Weighted clusters for the spin-1/2 Heisenberg model in a field on a bond-depleted kagome lattice, J = (1, 1), h = 0.6

Spins 1/2 sit on an infinite kagome lattice with 1/3 of its bonds removed. Its 2D cell has nine sites (A1 to A6, B1 to B3), and A5(−1,1) is A5 shifted by (−1,1) cells. Each cell's twelve bonds form two symmetry classes:
class 1, J₁ = 1: A1–B1, A2–B2, A3–B1, A4–B3, A5–B3, A6–B2 (making three-site paths)
class 2, J₂ = 1: A1–A2, A1–A5(−1,1), A2–A4(0,1), A3–A4, A3–A6(−1,0), A5–A6 (making hexagons)
H = Σ J Sᵢ·Sⱼ − h Σ Sᶻᵢ counts each bond once, with h = 0.6 and ħ = 1. Bound the ground-state energy per site, e.

Bounds are rounded outwards (lower ones down, upper ones up), and the levels in the term-by-term sum down. Unless stated otherwise, gaps and percentages come from the printed numbers.

Let c₁, c₂ be the means of ⟨S·S⟩ over each class and m(A), m(B) those of ⟨Sᶻ⟩ over each letter's sites. Then e = (2/3)c₁ + (2/3)c₂ − 0.4 m(A) − 0.2 m(B). Let each bond take the field 0.2 |J| from an A site and 0.3 |J| from a B site. One bond splits by its total Sᶻ, with levels −0.25 ± √0.2525, 0, 0.5 in class 1; −0.75, 0.25, 0.05, 0.45 in class 2. Term by term, e ≥ −(2/3) × 0.7525 − (2/3) × 0.75 > −1.0017.

Any state bounds e from above. These repeat a unit along the given cell vectors, perhaps with commuting or disjoint gates on top, so that interval arithmetic can evaluate them on the infinite lattice.
optimized unit | repeated by | e ≤
27 unentangled spins | (1,1) (1,−2) | −0.3538
27 spins with 36 commuting gates exp(−iθSᶻSᶻ), one a bond, in local axes | (1,1) (1,−2) | −0.4794
one 16-site and one 11-site cluster | (1,1) (1,−2) | −0.4704
one 16-site and one 11-site cluster joined by three 4-site and four 3-site gates | (1,1) (1,−2) | −0.5003

For Anderson's cluster bound, spread one cell's total couplings, 6 for c₁, 6 for c₂, −3.6 for m(A) and −1.8 for m(B), over the matching terms in a cluster, to make an operator W. Averaged over its symmetry copies, ⟨W⟩ = 9e in the ground state, so e ≥ λ/9 for its lowest eigenvalue λ. The weights can be tuned, and other terms added with weights that cancel over equivalent places, since neither changes that average. These are six of 50 clusters tried with tuned weights, each the best trade-off of bound and simplicity in its size range, except V, picked as a weaker contrast:
I, A1 with its three neighbours and one further site: A1, A2, B1, A5(−1,1), A3
II, B1 with its two neighbours and four further sites: B1, A1, A3, A4, A5(−1,1), A2, A6(−1,0)
III, a class-1 bond with its three neighbours and four further sites: A1, B1, A5(−1,1), A2, A3, A4, B3(−1,1), A6(−1,1), A6(−1,0)
IV, a 9-site ring with three of its six neighbours: A1, A2, B2, A6, A5, B3, A4, A3, B1, A2(0,−1), A3(1,0), A5(−1,1)
V, a class-2 hexagon with its six neighbours: A1, A2, A4(0,1), A3(0,1), A6(−1,1), A5(−1,1), B1, B2, B1(0,1), B3(0,1), B2(−1,1), B3(−1,1)
VI, a class-1 bond with its three neighbours and eight further sites: A1, B1, A5(−1,1), A2, A3, A4, B2, B3(−1,1), A6(−1,1), A4(0,1), A6(−1,0), B3, A6

The table has certified lower bounds on e, with the number of free weights in brackets. The gap is from a row's best bound to the best trial state's energy, relative to that energy's magnitude, 0.5003.
cluster | sites | bonds by class | equal weights | tuned weights | added pair terms | added three-site terms | gap | seconds
I | 5 | 2+2 | −0.6829 | −0.5870 (5) | −0.5865 (9) | −0.5861 (10) | 17% | 0.1
II | 7 | 2+4 | −0.6854 | −0.5680 (3) | −0.5680 (5) | none free | 14% | 0.5
III | 9 | 3+5 | −0.6604 | −0.5628 (13) | −0.5543 (43) | −0.5518 (126) | 10% | 7
IV | 12 | 6+6 | −0.5797 | −0.5534 (4) | −0.5474 (12) | −0.5441 (30) | 8.8% | 6
V | 12 | 6+6 | −0.5787 | none free | none free | none free | 16% | 0.5
VI | 13 | 6+6 | −0.6165 | −0.5507 (21) | not run | not run | 10% | 8
On IV, tuned weights close 33% of the gap from −0.5797, added pair terms 7.6% and added three-site terms 4.2%. The 9 sites of III beat the 12 of V by 0.0269.

Number the sites of IV from 1 to 12. Each row's terms share its weight evenly.
for | terms | equal weight | mean in a ground state of that W | tuned weight
c₁ | 1–9, 3–4, 6–7 | 3 | −0.243 | 3.86
c₁ | 2–3, 5–6, 8–9 | 3 | −0.619 | 2.14
c₂ | 1–2, 4–5, 7–8 | 3 | −0.246 | 3.57
c₂ | 1–12, 4–11, 7–10 | 3 | −0.616 | 2.43
m(A) | 1, 4, 7 | −1.2 | −0.002 | −2.01
m(A) | 2, 5, 8 | −1.2 | −0.060 | −1.22
m(A) | 10, 11, 12 | −1.2 | −0.007 | −0.37
m(B) | 3, 6, 9 | −1.8 | 0.069 | −1.8
Equal weights let c₁ be −0.619 on 2–3 but −0.243 on the equivalent 1–9. Tuning gives these two terms the weights 0.71 and 1.3, and both means become −0.383 in a mixture of the tuned W's lowest states. For total Sᶻ = −1, 0, 1, 2, 3, W's lowest levels are −4.5933, −4.9798, −4.9801, −4.9417, −4.8291, and no other sector goes below the least of them. With these rounded weights, interval Cholesky factorization proves W ≥ −4.9801, so e ≥ −0.5534.

That optimum still tells apart operators that the lattice makes equivalent. Added terms equalize the sets (a), (b) and (c) in turn, each the best of up to four tried, using three of the eight further free weights.
set | added terms | mean just before its turn | weight
(a) | SˣSˣ + SʸSʸ on 1–4, 1–7, 4–7 | −0.044 | 0.58
(a) | SˣSˣ + SʸSʸ on 2–11, 5–10, 8–12 | −0.128 | −0.58
(b) | Sᶻ₁Sᶻ₄, Sᶻ₁Sᶻ₇, Sᶻ₄Sᶻ₇ | −0.019 | 0.67
(b) | Sᶻ₂Sᶻ₁₁, Sᶻ₈Sᶻ₁₂, Sᶻ₅Sᶻ₁₀ | −0.040 | −0.67
(c) | SˣSˣ + SʸSʸ on 1–3, 4–6, 7–9 | 0.102 | −0.51
(c) | SˣSˣ + SʸSʸ on 3–11, 6–10, 9–12 | 0.122 | 0.51
The eight earlier weights are now 4.13, 1.87, 3.21, 2.79, −2.26, −1.04, −0.3, −1.8. With this rounding, W ≥ −4.9345, so e ≥ −0.5483, a gain of 0.0051. With unrounded weights, the three steps bring 77%, 13% and 10% of the gain. The table's −0.5474 comes from a separate certificate, with all twelve free weights tuned to seven decimals.

The best lower bound is the table's entry for IV with added three-site terms, whose certificate isn't printed. So −0.5441 ≤ e ≤ −0.5003, which is 0.1465 to 0.1903 below the unentangled state's −0.3538. Diagonalizing 9 sites with periods (1,0) (0,1) gives an uncertified −0.4776, which the upper bound rules out for the infinite lattice.
uncertified mean | optimum of cluster IV | best trial state | difference × coefficient in e
c₁ | −0.3721 | −0.3428 | 0.0195
c₂ | −0.3854 | −0.3362 | 0.0328
m(A) | 0.0368 | 0.0492 | −0.0050
m(B) | 0.1215 | 0.1398 | −0.0037
The last column adds up to 0.0436, which differs from cluster IV's gap of 0.0438 owing to rounding.

Retuning cluster IV, without added terms, at other values of h gives these bounds, beside its uncertified means:
h | e ≥ | c₁ | c₂ | m(A) | m(B)
0 | −0.5397 | −0.42 | −0.39 | 0.00 | 0.00
0.2 | −0.5399 | −0.42 | −0.39 | −0.01 | 0.02
0.4 | −0.5438 | −0.40 | −0.39 | 0.02 | 0.07
0.8 | −0.5686 | −0.34 | −0.40 | 0.05 | 0.17
1 | −0.5908 | −0.27 | −0.41 | 0.07 | 0.25
1.4 | −0.6600 | −0.14 | −0.41 | 0.13 | 0.37
Used as a trial state at another h, the original ground state has energy e + (−(2/3)m(A) − (1/3)m(B))(h − 0.6), which can't be below that row's bound. Since e ≤ −0.5003, h = 1.4 gives (2/3)m(A) + (1/3)m(B) ≤ (−0.6600 + 0.5003)/(−0.8) ≤ 0.200 and h = 0 gives (2/3)m(A) + (1/3)m(B) ≥ (−0.5397 + 0.5003)/0.6 ≥ −0.066.